One electron on the bare nuclei of C₆H₄N₂ (SMILES N#Cc1cccnc1)

The 12 nuclei of C₆H₄N₂ are fixed by this idealized Z-matrix, in bohr and degrees:
N1
C2 N1 2.2
C3 C2 2.7 N1 180
C4 C3 2.65 C2 121
C5 C4 2.65 C3 119 C2 180
C6 C5 2.6 C4 118 C3 0
N7 C6 2.55 C5 124 C4 0
C8 N7 2.55 C6 117 C5 0
H9 C4 2.05 C3 121 C2 0
H10 C5 2.05 C4 121 C3 180
H11 C6 2.05 C5 121 C4 180
H12 C8 2.05 C3 122 C2 0
One nonrelativistic electron in ℝ³ has H = −½Δ − Σ Zᵢ/rᵢ in atomic units. We enclose the deepest levels of this ion, C₆H₄N₂⁵³⁺.

Bounds are rounded outwards (lower ones down, upper ones up). Percentages come from the printed numbers.

Near a nucleus Z, the other 11 attract by Φ + U₁ + U₂ + …, where the multipole Uₗ has the angular mean square (Mₗrˡ)²/(2l+1), so M₁ is the field. Its 1s level should be near e = −Z²/2 − Φ. Distances are shown rounded, but all sums use them unrounded.
N1: Φ = 6/2.2 + 6/4.9 + 6/6.66 + 6/9.18 + 6/10.1 + 7/9.09 + 6/6.62 + 1/6.69 + 1/10.8 + 1/12.1 + 1/6.67 ≈ 8.254, so e ≈ −32.754. The fields, 1.2 from C2, 0.25 from C3, 0.14 from C8, 0.14 from C4 and 7 more, combine to M₁ = 2.01; M₂ = 0.674 and M₃ = 0.273.
C2: Φ = 7/2.2 + 6/2.7 + 6/4.66 + 6/7.06 + 6/7.85 + 7/6.99 + 6/4.61 + 1/5.13 + 1/8.75 + 1/9.90 + 1/5.10 ≈ 11.216, so e ≈ −29.216. The fields, 1.4 from N1, 0.82 from C3, 0.28 from C8, 0.28 from C4 and 7 more, combine to M₁ = 0.280; M₂ = 1.09 and M₃ = 0.173.
C3: Φ = 7/4.9 + 6/2.7 + 6/2.65 + 6/4.57 + 6/5.16 + 7/4.54 + 6/2.60 + 1/4.10 + 1/6.44 + 1/7.20 + 1/4.08 ≈ 13.025, so e ≈ −31.025. The fields, 0.89 from C8, 0.85 from C4, 0.82 from C2, 0.34 from N7 and 7 more, combine to M₁ = 0.602; M₂ = 0.635 and M₃ = 0.295.
C4: Φ = 7/6.66 + 6/4.66 + 2×6/2.65 + 2×6/4.50 + 7/5.27 + 1/2.05 + 1/4.10 + 1/6.39 + 1/6.40 ≈ 11.904, so e ≈ −29.904. The fields, 0.85 from C3, 0.85 from C5, 0.30 from C6, 0.30 from C8 and 7 more, combine to M₁ = 1.47; M₂ = 0.544 and M₃ = 0.238.
C5: Φ = 7/9.18 + 6/7.06 + 6/4.57 + 6/2.65 + 6/2.6 + 7/4.55 + 6/5.16 + 1/4.08 + 1/2.05 + 1/4.06 + 1/7.21 ≈ 11.318, so e ≈ −29.318. The fields, 0.89 from C6, 0.85 from C4, 0.34 from N7, 0.29 from C3 and 7 more, combine to M₁ = 1.61; M₂ = 0.518 and M₃ = 0.250.
C6: Φ = 7/10.1 + 6/7.85 + 6/5.16 + 6/4.50 + 6/2.6 + 7/2.55 + 6/4.35 + 1/6.37 + 1/4.06 + 1/2.05 + 1/6.15 ≈ 11.444, so e ≈ −29.444. The fields, 1.1 from N7, 0.89 from C5, 0.32 from C8, 0.30 from C4 and 7 more, combine to M₁ = 1.65; M₂ = 0.580 and M₃ = 0.282.
N7: Φ = 7/9.09 + 6/6.99 + 6/4.54 + 6/5.27 + 6/4.55 + 2×6/2.55 + 1/7.32 + 1/6.39 + 1/3.89 + 1/3.87 ≈ 10.920, so e ≈ −35.420. The fields, 0.92 from C6, 0.92 from C8, 0.29 from C3, 0.29 from C5 and 7 more, combine to M₁ = 1.88; M₂ = 0.528 and M₃ = 0.248.
C8: Φ = 7/6.62 + 6/4.61 + 6/2.60 + 6/4.50 + 6/5.16 + 6/4.35 + 7/2.55 + 1/6.38 + 1/7.21 + 1/6.16 + 1/2.05 ≈ 12.232, so e ≈ −30.232. The fields, 1.1 from N7, 0.89 from C3, 0.32 from C6, 0.30 from C4 and 7 more, combine to M₁ = 1.48; M₂ = 0.630 and M₃ = 0.280.

Cutting space into disjoint balls and their exterior, with Neumann conditions, lowers every level. For a nucleus alone in a ball of radius d, the slopes of hydrogen's regular s and p solutions at Zd give floors, in units of Z²: N (d = 0.8) has its first two levels above −0.503×49 and −0.181×49; C (d = 0.9) has its first two levels above −0.504×36 and −0.183×36; H (d = 0.6) has no level under −2.557. In C3's ball the others attract by at most Σ Z/(distance − 0.9) ≈ 7/4 + 6/1.8 + 6/1.75 + 6/3.67 + 6/4.26 + 7/3.64 + 6/1.70 + 1/3.20 + 1/5.54 + 1/6.30 + 1/3.18, which rounds up to 18.0. The exterior's potential is harmonic, so it is lowest on some ball's surface. For each ball, here are that attraction, the floors under its first two levels, and the floor under the potential on its surface.
ball | others | first | second | surface
N1 | 10.6 | −35.3 | −19.5 | −19.4
C2 | 15.7 | −33.9 | −22.3 | −22.4
C3 | 18.0 | −36.2 | −24.6 | −24.7
C4 | 16.2 | −34.4 | −22.8 | −22.9
C5 | 15.5 | −33.7 | −22.1 | −22.2
C6 | 15.8 | −34.0 | −22.4 | −22.5
N7 | 14.2 | −38.9 | −23.1 | −23.0
C8 | 16.9 | −35.1 | −23.5 | −23.6
H12 (the worst H) | 14.0 | −16.6 | – | −15.7
So at most 8 levels lie under ρ = −24.7, set by C3's surface, and the ground energy is at least −38.9, against −1458 for the united atom.

With that count, Temple's lower bound lies about σ²/(−24.7 − e) under the energy of a trial function with variance σ². A plain 1s has σ² ≈ M₁²/Z² + 9M₂²/2Z⁴ + 45M₃²/Z⁶. The factor 1 + Σ Uₗ(1/(lZ²) + r/((l+1)Z)), over l ≤ L, cancels those multipoles and gains about 9M₁²/4Z⁴ + 15M₂²/2Z⁶ + 525M₃²/8Z⁸.
N1: σ² ≈ 2.01²/49 + 0.674²/534 + 0.273²/2614 ≈ 0.083, and with every remainder bounded it is at most 0.084, costing 0.084/8.05 = 0.010. Polarizing gains 0.0038 + 2.9×10⁻⁵ + 8.5×10⁻⁷, and leaves σ² ≤ 0.0015, 0.00018, 0.00013 for L = 1, 2, 3.
C2: σ² ≈ 0.280²/36 + 1.09²/288 + 0.173²/1037 ≈ 0.0063, and with every remainder bounded it is at most 0.0066, costing 0.0066/4.52 = 0.0015. Polarizing gains 0.00014 + 0.00019 + 1.2×10⁻⁶, and leaves σ² ≤ 0.0044, 7.3×10⁻⁵, 4.9×10⁻⁵ for L = 1, 2, 3.
C3: σ² ≈ 0.602²/36 + 0.635²/288 + 0.295²/1037 ≈ 0.012, and with every remainder bounded it is at most 0.012, costing 0.012/6.33 = 0.0019. Polarizing gains 0.00063 + 6.5×10⁻⁵ + 3.4×10⁻⁶, and leaves σ² ≤ 0.0016, 0.00011, 1.3×10⁻⁵ for L = 1, 2, 3.
C4: σ² ≈ 1.47²/36 + 0.544²/288 + 0.238²/1037 ≈ 0.061, and with every remainder bounded it is at most 0.062, costing 0.062/5.20 = 0.012. Polarizing gains 0.0038 + 4.8×10⁻⁵ + 2.2×10⁻⁶, and leaves σ² ≤ 0.0014, 0.00021, 0.00013 for L = 1, 2, 3.
C5: σ² ≈ 1.61²/36 + 0.518²/288 + 0.250²/1037 ≈ 0.073, and with every remainder bounded it is at most 0.074, costing 0.074/4.62 = 0.016. Polarizing gains 0.0045 + 4.3×10⁻⁵ + 2.4×10⁻⁶, and leaves σ² ≤ 0.0014, 0.00026, 0.00018 for L = 1, 2, 3.
C6: σ² ≈ 1.65²/36 + 0.580²/288 + 0.282²/1037 ≈ 0.077, and with every remainder bounded it is at most 0.078, costing 0.078/4.74 = 0.016. Polarizing gains 0.0047 + 5.4×10⁻⁵ + 3.1×10⁻⁶, and leaves σ² ≤ 0.0017, 0.00031, 0.00021 for L = 1, 2, 3.
N7: σ² ≈ 1.88²/49 + 0.528²/534 + 0.248²/2614 ≈ 0.073, and with every remainder bounded it is at most 0.073, costing 0.073/10.7 = 0.0068. Polarizing gains 0.0033 + 1.8×10⁻⁵ + 7.0×10⁻⁷, and leaves σ² ≤ 0.00068, 0.00012, 8.5×10⁻⁵ for L = 1, 2, 3.
C8: σ² ≈ 1.48²/36 + 0.630²/288 + 0.280²/1037 ≈ 0.062, and with every remainder bounded it is at most 0.063, costing 0.063/5.53 = 0.011. Polarizing gains 0.0038 + 6.4×10⁻⁵ + 3.1×10⁻⁶, and leaves σ² ≤ 0.0018, 0.00025, 0.00014 for L = 1, 2, 3.

Lehmann's method treats the 8 functions together: if (H−λ)(H−ρ) is negative on the span of m of them, m levels lie between λ and ρ. Terms between sites are bounded by Cauchy–Schwarz. This and Ritz's upper bounds take 1.3 s of interval arithmetic. The table has each level's enclosure without polarization, its widths before rounding as L grows, and the best enclosure.
level | near | L=0 | widths at L=1, 2, 3 | best | width/Φ
1 | N7 | [−35.4272, −35.4203] | 6×10⁻⁵, 1×10⁻⁵, 7×10⁻⁶ | [−35.423663, −35.423655] | 7×10⁻⁵%
2 | N1 | [−32.765, −32.754] | 0.0002, 2×10⁻⁵, 1×10⁻⁵ | [−32.75798, −32.75795] | 0.0004%
3 | C3 | [−31.0267, −31.0247] | 0.0003, 2×10⁻⁵, 3×10⁻⁶ | [−31.025472, −31.025468] | 3×10⁻⁵%
4 | C8 | [−30.244, −30.231] | 0.0003, 4×10⁻⁵, 2×10⁻⁵ | [−30.23582, −30.23579] | 0.0002%
5 | C4 | [−29.916, −29.904] | 0.0003, 4×10⁻⁵, 2×10⁻⁵ | [−29.90787, −29.90783] | 0.0003%
6 | C6 | [−29.461, −29.443] | 0.0004, 7×10⁻⁵, 5×10⁻⁵ | [−29.44862, −29.44856] | 0.0005%
7 | C5 | [−29.335, −29.318] | 0.0003, 6×10⁻⁵, 5×10⁻⁵ | [−29.32291, −29.32286] | 0.0004%
8 | C2 | [−29.2177, −29.2162] | 0.001, 2×10⁻⁵, 1×10⁻⁵ | [−29.21657, −29.21655] | 0.0002%

The N levels spread over at least 2.66, from N7 up to N1. The C levels spread over at least 1.80, from C3 up to C2. To more digits C6's e is in [−29.4437587, −29.4437586], so level 6 lies between 0.00480 and 0.00487 below it. The balls' −38.9 was 9.8% too low.